Band bottom of a rectangular array of quantum dots with plane group p2mm

A particle in the infinite continuum has H = −∇²/(4π²) + V. The cell is spanned by perpendicular vectors of lengths 1 and 1.5. With centres in fractional coordinates, V = −2 in discs of radius 0.15 centred at (0.2, 1/4), (0.2, 3/4), (0.8, 1/4) and (0.8, 3/4); V = −1 in discs of radius 0.12 centred at (1/4, 0) and (3/4, 0); and V = 0 elsewhere. Bound its least energy E₀.

Bounds are rounded outwards (lower ones down, upper ones up), and each term in a sum's upper bound is rounded up. Percentage widths come from the printed numbers.

The discs fill f = 4×π×0.15²/1.5 ≈ 0.188496 and 2×π×0.12²/1.5 ≈ 0.06032 of the cell. So ⟨V⟩ ≈ −0.43731, its variance is σ² ≈ 0.6231, and −2 ≤ E₀ ≤ −0.437. Wave vectors are listed in the reciprocal basis, so exp(2πi G·r) is periodic for integers G = (h, j), and |G|² = h² + (4/9)j². The ground state is periodic, and every wave but the constant has kinetic energy t = |G|² ≥ 4/9. Temple's bound fails, since 4/9 − 2 doesn't exceed ⟨V⟩. Capping all those t at 4/9 lowers H to 4/9 + V minus 4/9 times the projector on the constant. So E is a lower bound if 4/9 + V − E is positive, with harmonic mean at least 4/9. At E = −1.659 that mean is 1/(0.188496/(4/9 − 0.341) + 0.06032/(4/9 + 0.659) + 0.751184/(4/9 + 1.659)) ≈ 0.4476.

The Fourier coefficients are V(G) = Σ V f F S, where F = 2J₁(x)/x at x = 2π|G| × radius, and S is the mean of exp(−2πi G·r) over the centres. Let w sum |V(G)|² over a set of equivalent G, so that by Parseval the w total σ². Among the first shells, it vanishes for (1, 1). Off the constant, H ≥ t − 2, so by the Schur complement any E below −14/9 with Σ w/(t − 2 − E) ≤ ⟨V⟩ − E is a lower bound. Try E = −1.564, with F and w calculated from unrounded values:

G | count | t | x | F | S | w | w/(t − 0.436) ≤
(0, 1) | 2 | 4/9 | 0.63, 0.50 | 0.951, 0.969 | 0, 1 | 0.006829 | 0.8087
(1, 0) | 2 | 1 | 0.94, 0.75 | 0.893, 0.931 | 0.309, 0 | 0.02165 | 0.0384
(0, 2) | 2 | 16/9 | 1.26, 1.01 | 0.815, 0.879 | −1, 1 | 0.1293 | 0.0964
(1, 2) | 4 | 25/9 | 1.57, 1.26 | 0.722, 0.815 | −0.309, 0 | 0.0283 | 0.0121
(2, 0) | 2 | 4 | 1.88, 1.51 | 0.617, 0.741 | −0.809, −1 | 0.1085 | 0.0305
(0, 3) | 2 | 4 | 1.88, 1.51 | 0.617, 0.741 | 0, 1 | 0.00400 | 0.0012
(2, 1) | 4 | 40/9 | 1.99, 1.59 | 0.581, 0.716 | 0, −1 | 0.00746 | 0.0019

The remaining 0.3171, or 51% of σ², has t ≥ 5 and adds at most 0.0695. The total, 1.0587, is under ⟨V⟩ − E ≥ 1.1266, so E₀ ≥ −1.564, which beats −1.659.

Now keep all waves below t = Λ, and write [g] for a function's matrix in them. Schur's bound subtracts ([V²] − [V]²)/(Λ − 2 − E) from [V]. Capping the kinetic energy at Λ replaces [V] by [1/(Λ + V − E)]⁻¹ − Λ + E, since a positive g is at least [1/g]⁻¹. Either way, E is a lower bound if t plus that matrix has no eigenvalue below E.

waves | Λ | Ritz (upper) | Schur | capped | width/(⟨V⟩ − E₀) | time
1 | 4/9 | −0.43 | −1.97 | −1.66 | 583% | 3 ms
9 | 16/9 | −0.46 | −1.23 | −0.98 | 247% | 3 ms
27 | 52/9 | −0.59 | −0.73 | −0.70 | 52% | 4 ms
65 | 136/9 | −0.644 | −0.660 | −0.659 | 7.1% | 8 ms
199 | 388/9 | −0.6476 | −0.6505 | −0.6504 | 1.3% | 45 ms
599 | 128 | −0.64821 | −0.64883 | −0.64883 | 0.29% | 0.5 s

So −0.64883 ≤ E₀ ≤ −0.64821. The table's percentages take ⟨V⟩ − E₀ as 0.2109. From 65 waves on, the width falls about as Λ^−1.5. The Ritz state has kinetic energy 0.24, and 42% and 4.5% of its weight in the two sets of discs, which fill 19% and 6.0%.

Second-order perturbation theory has Σw/t ≈ 0.0154 + 0.0217 + 0.0727 + 0.0102 + 0.0271 + 0.0010 + 0.0017, plus at most 0.0635. Its energy, in [−0.651, −0.587], isn't placed on either side of E₀ by these bounds.

At other strengths:

V scaled by | ⟨V⟩ | capped, one wave | E₀ from 199 waves
−1 | 0.437 | 0.091 | [0.2923, 0.2935]
0.25 | −0.109 | −0.242 | [−0.1211, −0.1208]
1 | −0.437 | −1.659 | [−0.6504, −0.6476]
4 | −1.749 | −7.644 | [−4.881, −4.839]